Weighted clusters for a compass–Heisenberg-type model on a four-coordinated hexagonal net, K = (−1, −1), J = −0.1

Spins 1/2 with Pauli matrices σ = (X, Y, Z) sit on an infinite four-coordinated hexagonal net. Its 3D cell has six sites (A1 to A6), and A6(0,0,−1) is A6 shifted by (0,0,−1) cells. Each cell's twelve bonds form two symmetry classes:
class 1, K₁ = −1: x-bonds A1–A2, A1–A6, A2–A6(0,0,−1); y-bonds A3–A4(1,0,0), A3–A5(1,0,1), A4–A5 (making chains)
class 2, K₂ = −1: z-bonds A1–A3, A1–A3(0,0,−2), A2–A4, A2–A4(0,0,−2), A5–A6(0,1,1), A5–A6(0,1,−1) (making chains)
H = Σ K σᵞᵢσᵞⱼ + J Σ σᵢ·σⱼ counts each bond once, with J = −0.1. Here γ is the bond's own axis. Bound the ground-state energy per site, e.

Bounds are rounded outwards (lower ones down, upper ones up). Unless stated otherwise, gaps and percentages come from the printed numbers.

Let k₁, k₂ be the means of ⟨σᵞσᵞ⟩ over each class and c₁, c₂ those of ⟨σ·σ⟩ over each class. Then e = −k₁ − k₂ − 0.1 c₁ − 0.1 c₂. A symmetry that permutes the bonds' axes permutes X, Y and Z with them, by a rotation that includes time reversal if the permutation is odd. One bond is diagonal in Bell states, with levels 1.3, 0.9, −1.1, −1.1. Term by term, e ≥ −2 × 1.1 = −2.2000.

Any state bounds e from above. These repeat a unit along the given cell vectors, perhaps with commuting or disjoint gates on top, so that interval arithmetic can evaluate them on the infinite lattice.
optimized unit | repeated by | e ≤
six unentangled spins | (1,0,0) (0,1,0) (0,0,1) | −1.2 + 10⁻⁶
six spins with 12 commuting gates exp(−iθSᶻSᶻ), one a bond, in local axes | (1,0,0) (0,1,0) (0,0,1) | −1.3060
one 16-site and one 2-site cluster | (1,0,1) (0,1,1) (0,0,3) | −1.2823
one 16-site and one 2-site cluster joined by four 4-site gates | (1,0,1) (0,1,1) (0,0,3) | −1.3086

For Anderson's cluster bound, spread one cell's total couplings, −6 for k₁, −6 for k₂, −0.6 for c₁ and −0.6 for c₂, over the matching terms in a cluster, to make an operator W. Averaged over its symmetry copies, ⟨W⟩ = 6e in the ground state, so e ≥ λ/6 for its lowest eigenvalue λ. The weights can be tuned, and other terms added with weights that cancel over equivalent places, since neither changes that average. These are five of 37 clusters tried with tuned weights, each the best trade-off of bound and simplicity in its size range, except III, picked as a weaker contrast:
I, a class-2 bond with four of its six neighbours: A1, A3, A6, A4(1,0,0), A1(0,0,2), A3(0,0,−2)
II, a class-2 bond with four of its six neighbours and two further sites: A1, A3, A6, A4(1,0,0), A1(0,0,2), A3(0,0,−2), A2(0,0,2), A5(1,0,−1)
III, an octagon: A1, A2, A4, A5, A3(−1,0,−1), A4(0,0,−1), A2(0,0,1), A6
IV, a class-2 bond with its six neighbours and two further sites: A1, A3, A6, A4(1,0,0), A1(0,0,2), A3(0,0,−2), A2, A5(1,0,1), A4, A6(1,1,0)
V, a class-2 bond with its six neighbours and four further sites: A1, A3, A6, A4(1,0,0), A1(0,0,2), A3(0,0,−2), A2, A5(1,0,1), A2(0,0,2), A5(1,0,−1), A4, A6(1,1,0)

The table has certified lower bounds on e, with the number of free weights in brackets. The gap is from a row's best bound to the best trial state's energy, relative to that energy's magnitude, 1.3086.
cluster | sites | bonds by class | equal weights | tuned weights | added pair terms | added four-site terms | gap | seconds
I | 6 | 2+3 | −1.5318 | −1.5043 (2) | −1.5039 (4) | none free | 15% | 0.1
II | 8 | 4+3 | −1.5046 | −1.4764 (4) | −1.4761 (14) | not run | 13% | 0.4
III | 8 | 6+2 | −1.6918 | −1.5659 (2) | −1.5605 (4) | none free | 19% | 0.4
IV | 10 | 4+5 | −1.4818 | −1.4325 (6) | −1.4082 (24) | not run | 7.6% | 2
V | 12 | 6+7 | −1.4764 | −1.4063 (10) | −1.3813 (47) | not run | 5.6% | 17
On V, tuned weights close 42% of the gap from −1.4764 and added pair terms 15%. The 6 sites of I beat the 8 of III by 0.0566.

Number the sites of V from 1 to 12. Each row's terms share its weight evenly.
for | terms | equal weight | mean in a ground state of that W | tuned weight
k₁ | 1–3, 2–4 | −2 | 0.713 | −1.95
k₁ | 1–7, 2–8 | −2 | 0.549 | −3.15
k₁ | 5–9, 6–10 | −2 | 0.578 | −0.9
k₂ | 1–2 | −6/7 | 0.502 | −2.52
k₂ | 1–6, 2–5 | −12/7 | 0.579 | −2.3
k₂ | 7–11, 8–12 | −12/7 | 0.788 | −1.16
k₂ | 9–11, 10–12 | −12/7 | 0.801 | −0.02
c₁ | 1–3, 2–4 | −0.2 | 0.995 | −0.03
c₁ | 1–7, 2–8 | −0.2 | 0.953 | −0.63
c₁ | 5–9, 6–10 | −0.2 | 0.995 | 0.06
c₂ | 1–2 | −3/35 | 0.535 | −0.37
c₂ | 1–6, 2–5 | −6/35 | 0.645 | −0.2
c₂ | 7–11, 8–12 | −6/35 | 0.832 | −0.01
c₂ | 9–11, 10–12 | −6/35 | 0.838 | −0.02
Equal weights let k₂ be 0.502 on 1–2 but 0.801 on the equivalent 9–11. Tuning gives these two terms the weights −2.5 and −0.010, and both means become 0.693 in a mixture of the tuned W's lowest states. With these rounded weights, interval Cholesky factorization proves W ≥ −8.4378, so e ≥ −1.4063.

That optimum still tells apart operators that the lattice makes equivalent. Added terms equalize the sets (a), (b) and (c) in turn, each the best of up to four tried, using five of the 37 further free weights.
set | added terms | mean just before its turn | weight
(a) | Z₁Z₈, Z₂Z₇ | 0.550 | −0.735
(a) | Z₄Z₅, Z₃Z₆ | 0.587 | 0.441
(a) | Z₅Z₁₁, Z₆Z₁₂ | 0.756 | 0.294
(b) | Z₁Z₅, Z₂Z₆ | 0.637 | 0.785
(b) | Z₇Z₉, Z₈Z₁₀ | 0.526 | −0.785
(c) | X₂X₄, Y₁Y₃ | −0.204 | 0.155
(c) | X₂X₈, Y₁Y₇ | −0.234 | 0
(c) | X₆X₁₀, Y₅Y₉ | −0.443 | −0.155
The 14 earlier weights are now −1.68, −3.736, −0.584, −2.389, −2.796, −1.036, 0.221, −0.598, −0.048, 0.046, −0.46, −0.139, 0, −0.001. With this rounding, W ≥ −8.3002, so e ≥ −1.3834, a gain of 0.0229. With unrounded weights, the three steps bring 53%, 26% and 21% of the gain. The table's −1.3813 comes from a separate certificate, with all 47 free weights tuned to seven decimals.

The best lower bound is the table's entry for V with added pair terms, whose certificate isn't printed. So −1.3813 ≤ e ≤ −1.3086, which is 0.1086 to 0.1813 below the unentangled state's −1.2.
uncertified mean | optimum of cluster V | best trial state | difference × coefficient in e
k₁ | 0.5481 | 0.2286 | 0.3195
k₂ | 0.6715 | 0.8937 | −0.2222
c₁ | 0.9137 | 0.9692 | −0.0056
c₂ | 0.7031 | 0.8950 | −0.0192
The last column adds up to 0.0725, which differs from cluster V's gap of 0.0727 owing to rounding.

Retuning cluster IV, without added terms, at other values of J gives these bounds, beside its uncertified means:
J | e ≥ | k₁ | k₂ | c₁ | c₂
−0.7 | −2.5314 | 0.35 | 0.85 | 0.98 | 0.92
−0.5 | −2.1539 | 0.41 | 0.81 | 0.98 | 0.89
−0.3 | −1.7853 | 0.48 | 0.76 | 0.97 | 0.84
0.1 | −1.1802 | 0.57 | 0.69 | 0.17 | 0.63
0.3 | −1.0508 | 0.34 | 0.86 | −0.31 | 0.79
0.7 | −1.3455 | −0.10 | −0.15 | −1.08 | −1.20
Used as a trial state at another J, the original ground state has energy e + (c₁ + c₂)(J + 0.1), which can't be below that row's bound. Since e ≤ −1.3086, J = 0.3 gives c₁ + c₂ ≥ (−1.0508 + 1.3086)/0.4 ≥ 0.644.